Choosing moments to bound the energy of a six-site cluster with 10 bonds in the Hubbard model

The six sites have one orbital each, and the 10 bonds are 1–2–3–4–5–6, 1–3, 1–5, 2–5, 3–5 and 3–6. The Hamiltonian is H = −t Σ hᵢⱼ + U Σ nᵢ↑nᵢ↓, where hᵢⱼ = Σσ (c†ᵢσ cⱼσ + h.c.) hops along a bond. Here t = −1 and U = 4, so energies are in units of |t|.

E₀ is the lowest energy of this finite lattice model with six electrons. Which of 10 families of constraints raise a lower bound on it most cheaply?

Bounds are rounded outwards (lower ones down, upper ones up). Unless stated otherwise, gaps and percentages come from the printed numbers.

The one-electron levels are −2.141, −1 (twice), 0, 0.515 and 3.626, so six free electrons close a shell below a gap of 1.000, at a total of −8.28. With the interaction, the best determinant found, which breaks spin symmetry with |n↑ − n↓| up to 0.82, gives E₀ ≤ −3.1795, and a Lanczos vector of spin 0 over 400 determinants gives E₀ ≤ −3.7760. Their difference, 0.5965, serves as the correlation energy.

A ground state makes the matrix ⟨A†B⟩ positive semidefinite for A, B in any list of operators, and has ⟨A†(Σnᵢ − 6)⟩ = 0, so the least ⟨H⟩ under these conditions is a lower bound. The first list has 1, cᵢσ, nᵢ, nᵢ↑nᵢ↓, cᵢ↑cᵢ↓, the spins Sᵢ and their adjoints. Averaging over spin rotations and the eight permutations of the sites that preserve H leaves 45 unknown moments, and the bound is −7.2078. No state has the optimal moments found. They make site 1 empty, single and double with probabilities p₀ = 0.000, p₁ = 1.000 and p₂ = 0.000, for which Cauchy–Schwarz limits √(⟨h₁₂⟩² + ⟨h₁₃⟩² + ⟨h₁₅⟩²) to √(8p₁)(√p₀ + √p₂) = 0.00, yet they have √(1.570² + 0.388² + 0.388²) = 1.66.

At site 1 the equations of motion are
  [c₁↑, H] = c₂↑ + c₃↑ + c₅↑ + 4n₁↓c₁↑,
  [n₁↓c₁↑, H] = 4n₁↓c₁↑ + (n₁↓c₂↑ − S⁻₁c₂↓ + c†₂↓c₁↑c₁↓) + (n₁↓c₃↑ − S⁻₁c₃↓ + c†₃↓c₁↑c₁↓) + (n₁↓c₅↑ − S⁻₁c₅↓ + c†₅↓c₁↑c₁↓).
They suggest some of these 10 candidates, each taken together with adjoints, spin-rotated images and i ↔ j:
- Hubbard operators: nᵢ↓cᵢ↑ on the 6 sites
- bond hops: c†ᵢσ cⱼσ′ on the 10 bonds
- spin-dressed electrons: Sᶻᵢcⱼ↑ + S⁻ᵢcⱼ↓ on the 10 bonds
- pair-dressed holes: c†ⱼ↓cᵢ↑cᵢ↓ on the 10 bonds
- spin-3/2 operators: S⁺ᵢcⱼ↓ on the 10 bonds
- spin twists: Sᵢ×Sⱼ on the 10 bonds
- distant spin dressings: Sᶻᵢcₖ↑ + S⁻ᵢcₖ↓ on the 5 pairs i, k two bonds apart
- distant pairs: cᵢσ cₖσ′ on the 5 pairs i, k two bonds apart
- three-site density matrices: ρ ⪰ 0 on the 16 connected triples
- four-site density matrices: ρ ⪰ 0 on the 14 connected sets of four

Each round tries every candidate left. The table gives the share of the remaining gap that it closes, and in brackets the moments that it adds. Of those that close at least 2% and a third of the round's largest share, the best per added moment is kept. A row ends when its family is kept. We stop after four rounds. Figures for sets whose bounds aren't printed use unrounded values.

candidate | round 1 | round 2 | round 3 | round 4
Hubbard operators | 70% (15)
bond hops | 77% (59) | 48% (53) | 21% (36) | 6% (31)
spin-dressed electrons | 0% (63) | 81% (60)
pair-dressed holes | 34% (55) | 15% (65) | 38% (73) | 29% (80)
spin-3/2 operators | 0% (60) | 0% (52) | 28% (5) | 3% (0)
spin twists | 0% (11) | 0% (11) | 13% (11) | 0% (11)
distant spin dressings | 0% (25) | 20% (25) | 65% (39)
distant pairs | 12% (16) | 0% (13) | 29% (13) | 0% (10)
three-site density matrices | 68% (251) | 70% (236) | 59% (191) | 18% (185)
four-site density matrices | 90% (1707) | 97% (1692) | 97% (1632) | 96% (1597)

round | added | moments | largest block | seconds for the kept set | E₀ ≥ | gap/correlation energy
1 | Hubbard operators | 60 | 6 | 0.05 | −4.7900 | 170%
2 | spin-dressed electrons | 120 | 12 | 0.09 | −3.9701 | 33%
3 | distant spin dressings | 159 | 15 | 0.1 | −3.8438 | 11%
4 | four-site density matrices | 1756 | 20 | 9.5 | −3.7790 | 0.50%

The spin-dressed electrons work together with the Hubbard operators: they raise the bound by under 0.001 in round 1, but by 0.8199 in round 2. Once the spin-dressed electrons are in, the gain from four-site density matrices falls from 0.988 to 0.188. Leaving one family out of the final set multiplies its gap by 18 (Hubbard operators), 5.2 (spin-dressed electrons), 2.1 (distant spin dressings) and 23 (four-site density matrices).

Here are some uncertified moments of the optima found, beside the symmetry-averaged trial state's. Spin correlations are left out where the energy needn't fix them yet.

moment | round 1 | round 2 | round 4 | trial state
⟨n₁⟩ | 0.995 | 1.034 | 1.069 | 1.070
⟨n₃⟩ | 1.040 | 0.980 | 0.944 | 0.942
⟨n₄⟩ | 0.965 | 0.986 | 0.987 | 0.988
⟨n₁↑n₁↓⟩ | 0.066 | 0.110 | 0.141 | 0.142
⟨n₃↑n₃↓⟩ | 0.110 | 0.095 | 0.067 | 0.065
⟨n₄↑n₄↓⟩ | 0.039 | 0.062 | 0.070 | 0.070
⟨h₁₂⟩ | −1.002 | −1.113 | −1.359 | −1.372
⟨h₁₃⟩ | −0.506 | −0.433 | −0.373 | −0.370
⟨h₃₄⟩ | −0.732 | −0.740 | −0.755 | −0.756
⟨h₃₅⟩ | −0.551 | −0.297 | −0.126 | −0.116
⟨S₁·S₂⟩ | – | −0.437 | −0.526 | −0.533
⟨S₁·S₃⟩ | – | −0.121 | −0.006 | −0.004
⟨S₃·S₄⟩ | – | −0.356 | −0.376 | −0.381
⟨S₃·S₅⟩ | – | 0.095 | 0.157 | 0.161

With the multipliers checked in interval arithmetic, the families kept give −3.7790 ≤ E₀ ≤ −3.7760. For other values of U, here is the bracket with the first list and Hubbard operators, and the share of it that one more family closes.

U | −8 | −2 | 1 | 2 | 8 | 16
E₀ ≤ | −26.887 | −12.224 | −6.583 | −5.169 | −2.291 | −1.222
E₀ ≥ | −27.609 | −12.375 | −6.683 | −5.860 | −3.508 | −2.202
bond hops | 34% | 52% | 78% | 54% | 44% | 41%
spin-dressed electrons | 21% | 64% | 89% | 77% | 82% | 84%
pair-dressed holes | 36% | 46% | 27% | 25% | 9% | 7%
spin-3/2 operators | 0% | 0% | 0% | 0% | 0% | 0%
spin twists | 0% | 0% | 0% | 0% | 0% | 0%
distant spin dressings | 4% | 21% | 38% | 26% | 16% | 9%
distant pairs | 0% | 0% | 0% | 0% | 0% | 0%
three-site density matrices | 72% | 70% | 61% | 65% | 70% | 72%
four-site density matrices | 98% | 99.5% | 99% | 95% | 93% | 89%